Weighted clusters for the spin-1/2 ring-exchange model on a five-coordinated tetragonal net, J = (1, 1, 0.3), K = −0.2

Spins 1/2 sit on an infinite five-coordinated tetragonal net. Its 3D cell has four sites (A1 to A4), and A1(0,0,1) is A1 shifted by (0,0,1) cells. Each cell's ten bonds form three symmetry classes:
class 1, J₁ = 1: A1–A1(0,0,1), A2–A2(0,0,1), A3–A3(0,0,1), A4–A4(0,0,1) (making chains)
class 2, J₂ = 1: A1–A2, A1–A3(0,1,−1), A2–A4(0,1,2), A3–A4 (making chains)
class 3, J₃ = 0.3: A1–A4(1,1,0), A2–A3 (making dimers)
H = Σ J Sᵢ·Sⱼ + K Σ R counts each bond once, with K = −0.2 and ħ = 1. Each cell has a term R on the rings A1–A1(0,0,1)–A2(0,0,1)–A2, A1–A1(0,0,1)–A3(0,1,0)–A3(0,1,−1), A2–A2(0,0,1)–A4(0,1,3)–A4(0,1,2) and A3–A3(0,0,1)–A4(0,0,1)–A4. It is the cyclic permutation of the four spins plus its inverse. Bound the ground-state energy per site, e.

Bounds are rounded outwards (lower ones down, upper ones up). Unless stated otherwise, gaps and percentages come from the printed numbers.

Let c₁, c₂, c₃ be the means of ⟨S·S⟩ over each class and r that of ⟨R⟩ over the rings. Then e = c₁ + c₂ + 0.15 c₃ − 0.2 r. One bond has S·S = −3/4, 1/4 at total spin 0, 1, with levels −0.75, 0.25 in classes 1 and 2; −0.225, 0.075 in class 3. R lies between −2 and 2. Term by term, e ≥ −2 × 0.75 − (1/2) × 0.225 − 0.4 = −2.0125.

Any state bounds e from above. These repeat a unit along the given cell vectors, perhaps with commuting or disjoint gates on top, so that interval arithmetic can evaluate them on the infinite lattice.
optimized unit | repeated by | e ≤
20 unentangled spins | (1,0,0) (0,1,3) (0,1,−2) | −0.4680
one 16-site cluster | (1,0,1) (0,1,2) (0,0,4) | −0.6714
one 16-site cluster joined by two 4-site gates | (1,0,0) (0,1,0) (0,0,4) | −0.7101

For Anderson's cluster bound, spread one cell's total couplings, 4 for c₁, 4 for c₂, 0.6 for c₃ and −0.8 for r, over the matching terms in a cluster, to make an operator W. Averaged over its symmetry copies, ⟨W⟩ = 4e in the ground state, so e ≥ λ/4 for its lowest eigenvalue λ. The weights can be tuned, and other terms added with weights that cancel over equivalent places, since neither changes that average. These are five of 37 clusters tried with tuned weights, each the best trade-off of bound and simplicity in its size range, except IV, picked as a weaker contrast:
I, A1 with its five neighbours and two further sites: A1, A4(1,1,0), A1(0,0,1), A1(0,0,−1), A2, A3(0,1,−1), A2(0,0,1), A3(0,1,−2)
II, A1 with its five neighbours and four further sites: A1, A4(1,1,0), A1(0,0,1), A1(0,0,−1), A2, A3(0,1,−1), A2(0,0,−1), A3(0,1,0), A2(0,0,1), A3(0,1,−2)
III, A1 with its five neighbours and six further sites: A1, A4(1,1,0), A1(0,0,1), A1(0,0,−1), A2, A3(0,1,−1), A2(0,0,−1), A3(0,1,0), A2(0,0,1), A3(0,1,−2), A1(0,0,2), A1(0,0,−2)
IV, a square with eight of its twelve neighbours: A1, A1(0,0,1), A4(1,1,1), A4(1,1,0), A2, A3(0,1,0), A2(1,0,−1), A3(1,1,0), A2(0,0,1), A3(0,1,−1), A2(1,0,−2), A3(1,1,1)
V, A1 with its five neighbours and eight further sites: A1, A4(1,1,0), A1(0,0,1), A1(0,0,−1), A2, A3(0,1,−1), A2(0,0,−1), A3(0,1,0), A4(1,1,1), A4(1,1,−1), A2(0,0,1), A3(0,1,−2), A1(0,0,2), A1(0,0,−2)

The table has certified lower bounds on e, with the number of free weights in brackets. The gap is from a row's best bound to the best trial state's energy, relative to 0.6601, that state's depth below the infinite-temperature energy −0.05.
cluster | sites | bonds by class | equal weights | tuned weights | added pair terms | added four-site terms | gap | seconds
I | 8 | 4+4+1 | −1.0847 | −0.9085 (2) | −0.9074 (3) | none free | 30% | 0.2
II | 10 | 6+6+1 | −0.9919 | −0.8809 (5) | −0.8468 (10) | −0.8366 (43) | 19% | 0.7
III | 12 | 8+6+1 | −0.9315 | −0.8681 (6) | −0.8349 (16) | not run | 19% | 0.7
IV | 12 | 6+8+2 | −1.2314 | −1.1494 (2) | −1.1494 (4) | −1.1494 (14) | 67% | 0.6
V | 14 | 10+6+3 | −0.9531 | −0.8658 (8) | −0.8284 (26) | not run | 18% | 5
On V, tuned weights close 36% of the gap from −0.9531 and added pair terms 15%. The 10 sites of II beat the 12 of IV by 0.3128.

Number the sites of V from 1 to 14. Each row's terms share its weight evenly.
for | terms | equal weight | mean in a ground state of that W | tuned weight
c₁ | 1–3, 1–4 | 0.8 | −0.281 | 3.58
c₁ | 2–9, 2–10 | 0.8 | −0.494 | 0.05
c₁ | 3–13, 4–14 | 0.8 | −0.197 | 1.05
c₁ | 5–7, 6–8 | 0.8 | −0.390 | −0.34
c₁ | 5–11, 6–12 | 0.8 | −0.390 | −0.34
c₂ | 1–5, 1–6 | 4/3 | −0.372 | 2.74
c₂ | 3–8, 4–7 | 4/3 | −0.419 | 0.63
c₂ | 3–11, 4–12 | 4/3 | −0.419 | 0.63
c₃ | 1–2 | 0.2 | −0.074 | 0.47
c₃ | 3–9, 4–10 | 0.4 | −0.123 | 0.13
r | 1–3–11–5, 4–1–6–12 | −0.4 | 0.916 | −0.4
r | 1–3–8–6, 4–1–5–7 | −0.4 | 0.916 | −0.4
Equal weights let c₁ be −0.494 on 2–9 but −0.197 on the equivalent 3–13. Tuning gives these two terms the weights 0.025 and 0.53, and both means become −0.335 in a mixture of the tuned W's lowest states. For total Sᶻ = 0, 1, 2, 3, 4, W's lowest levels are −3.4632, −3.4632, −3.4632, −3.3774, −3.2080, and no other sector goes below the least of them. With these rounded weights, interval Cholesky factorization proves W ≥ −3.4632, so e ≥ −0.8658.

That optimum still tells apart operators that the lattice makes equivalent. Added terms equalize the sets (a), (b) and (c) in turn, each the best of up to four tried, using four of the 18 further free weights.
set | added terms | mean just before its turn | weight
(a) | S·S on 5–8, 6–7 | −0.209 | −0.22
(a) | S·S on 7–8 | 0.199 | 0.22
(b) | S·S on 3–7, 4–8 | −0.047 | 0.37
(b) | S·S on 5–13, 6–14 | −0.175 | −0.37
(c) | S·S on 1–9, 1–10 | 0.111 | −0.31
(c) | S·S on 2–3, 2–4 | 0.168 | 0.22
(c) | S·S on 9–13, 10–14 | 0.208 | 0.09
The twelve earlier weights are now 3.29, −0.02, 1.22, −0.19, −0.3, 2.47, 0.84, 0.69, 0.42, 0.18, −0.43, −0.37. With this rounding, W ≥ −3.3657, so e ≥ −0.8415, a gain of 0.0243. With unrounded weights, the three steps bring 56%, 29% and 15% of the gain. The table's −0.8284 comes from a separate certificate, with all 26 free weights tuned to seven decimals.

The best lower bound is the table's entry for V with added pair terms, whose certificate isn't printed. So −0.8284 ≤ e ≤ −0.7101, which is 0.2421 to 0.3604 below the unentangled state's −0.4680. Diagonalizing 20 sites with periods (1,0,0) (0,1,3) (0,1,−2) gives an uncertified −0.7833.
uncertified mean | optimum of cluster V | best trial state | difference × coefficient in e
c₁ | −0.3134 | −0.2773 | 0.0361
c₂ | −0.3457 | −0.2995 | 0.0462
c₃ | −0.1436 | −0.0001 | 0.0215
r | 0.7387 | 0.6666 | 0.0144
The last column adds up to 0.1182, which differs from cluster V's gap of 0.1183 owing to rounding.

Retuning cluster III, without added terms, at other values of K gives these bounds, beside its uncertified means:
K | e ≥ | c₁ | c₂ | c₃ | r
−0.8 | −1.4011 | −0.29 | −0.30 | −0.07 | 1.00
−0.6 | −1.2058 | −0.30 | −0.32 | −0.09 | 0.95
−0.4 | −1.0249 | −0.32 | −0.34 | −0.12 | 0.86
0 | −0.7572 | −0.34 | −0.37 | −0.26 | 0.36
0.2 | −0.7554 | −0.30 | −0.33 | −0.31 | −0.40
0.6 | −1.1612 | −0.16 | −0.19 | −0.09 | −1.34
Used as a trial state at another K, the original ground state has energy e + (r)(K + 0.2), which can't be below that row's bound. Since e ≤ −0.7101, K = 0.2 gives r ≥ (−0.7554 + 0.7101)/0.4 ≥ −0.114 and K = −0.8 gives r ≤ (−1.4011 + 0.7101)/(−0.6) ≤ 1.152.